Closed-form bounds for a C₂₃H₁₅ radical with five hexagons in the Hubbard model

The molecule is C₂₃H₁₅, with the SMILES [CH2]c1cc2ccc(-c3ccccc3)c3ccc4cccc1c4c23. Its 23 carbons, numbered in that order, have one π orbital each, and the 27 bonds are 1–2–…–13, 14–15–…–23, 2–21, 4–23, 7–14, 8–13, 14–23 and 17–22. The Hamiltonian is H = −t Σ hᵢⱼ + U Σ nᵢ↑nᵢ↓, where hᵢⱼ = Σσ (c†ᵢσ cⱼσ + h.c.) hops along a bond. Here t = 1 and U = 3, so energies are in units of t.

We bracket E₀, the lowest energy of this finite lattice model with 23 π electrons, from the bond graph and its spectrum. Working figures are rounded, while bounds come from interval arithmetic.

Bounds are rounded outwards (lower ones down, upper ones up), and working figures to the nearest. Gaps and percentages come from the printed bounds, and a percentage after “at least” is rounded down.

The graph is bipartite, with the 12 atoms 1, 3, 5, 7, 9, 11, 13, 15, 17, 19, 21 and 23 on one sublattice and 11 on the other, so by Lieb's theorem the ground state has spin 1/2. Its adjacency matrix A has one zero eigenvalue, and the others are ±x, where y = x² solves y¹¹ − 27y¹⁰ + 311y⁹ − … − 375 = 0. So x = 2.57765, 2.22724, 1.93062, 1.88115, 1.44525, 1.34609, 1.13273, 1 (twice), 0.82859 and 0.50865. Dropping the repulsion gives E₀ ≥ −2Σx ≥ −31.756.

At half filling the repulsion equals 1.5Σ(nᵢ − 1)². Give each atom all of its repulsion and half of each hop. Its d neighbours act as one orbital with hopping √d/2, so that star's lowest energy is 0.75 − √(0.5625 + d). With one of degree 1, 13 of degree 2 and nine of degree 3, E₀ ≥ −0.5000 − 13×0.8508 − 9×1.1375 = −21.7979.

Langer and Mattis's bound splits H − 17.25 by spin, into two copies of Tσ + 0.75Σsᵢ(nᵢσ − ½), where Tσ is one spin's hopping and sᵢ = 2nᵢ,−σ − 1 = ±1 is conserved. With s the diagonal matrix of those signs, each is at least −½tr√(A² + 0.5625 − 0.75(As + sA)). Changing sign on one sublattice reverses only the last term, so by concavity it can be dropped:
E₀ ≥ 17.25 − tr√(A² + 0.5625) ≈ 17.25 − 2(2.68454 + 2.35013 + 2.07118 + 2.02515 + 1.62827 + 1.54093 + 1.35852 + 2×1.25000 + 1.11761 + 0.90621) − 0.75 = −19.86508, and the certified bound is E₀ ≥ −19.866.

For upper bounds, let the two spins fill the negative levels of −A with opposite staggered potentials ±Δ. At Δ = 0.8, with ω = √(x² + Δ²), each eigenvalue ±x contributes −x²/ω to the hopping energy and Δ/ω to the total staggered moment.

x | eigenvalues | ω | x²/ω | Δ/ω
2.57765 | 2 | 2.6989 | 2.4618 | 0.2964
2.22724 | 2 | 2.3666 | 2.0961 | 0.3380
1.93062 | 2 | 2.0898 | 1.7836 | 0.3828
1.88115 | 2 | 2.0442 | 1.7311 | 0.3914
1.44525 | 2 | 1.6519 | 1.2645 | 0.4843
1.34609 | 2 | 1.5659 | 1.1571 | 0.5109
1.13273 | 2 | 1.3868 | 0.9252 | 0.5769
1.00000 | 4 | 1.2806 | 0.7809 | 0.6247
0.82859 | 2 | 1.1518 | 0.5961 | 0.6946
0.50865 | 2 | 0.9480 | 0.2729 | 0.8439
0.00000 | 1 | 0.8000 | 0.0000 | 1.0000

The hopping energy is −27.7004, and the moment per atom is m = 0.54510. Each atom's double occupancy is (1 − mᵢ²)/4, and uneven moments only lower the total, so this spin-density wave's repulsion is at most 17.25(1 − m²) ≈ 12.1244, and E₀ ≤ −15.575. A self-consistent unrestricted determinant reaches −15.659, with |n↑ − n↓| = 0.81 (1), 0.64 (3), 0.60 (5, 18), 0.59 (15, 16, 20), 0.58 (6, 9, 13), 0.57 (11), 0.56 (10, 12, 19), 0.51 (7), 0.49 (2), 0.48 (8, 21), 0.47 (4, 14, 23) and 0.46 (17, 22) on the atoms in brackets.

A product of singlets puts the six-electron ground state on the hexagons {4, 5, 6, 7, 14, 23}, {8, 9, 10, 11, 12, 13} and {17, 18, 19, 20, 21, 22} (at most −4.4333 each) and the two-electron one on 2–3 and 15–16 (1.5 − √6.25 = −1.0000 each), and leaves one electron on atom 1. The other seven bonds average to zero, so E₀ ≤ −15.299.

With the unrestricted determinant, −19.866 ≤ E₀ ≤ −15.659, a gap of 27% of that state's binding energy from separate atoms. A matrix-product state of bond dimension 200 reaches −18.024, so at least 56% of that gap is on the upper side. The ground state is also a trial state at any other U′, with energy E₀ + (U′ − 3)D, where D = Σ⟨nᵢ↑nᵢ↓⟩. Langer and Mattis's bound is −26.831 at U′ = 1 and −13.095 at U′ = 6.5, so (−13.095 + 18.024)/3.5 ≤ D ≤ (−18.024 + 26.831)/2. The mean double occupancy D/23 therefore lies between 0.061 and 0.192.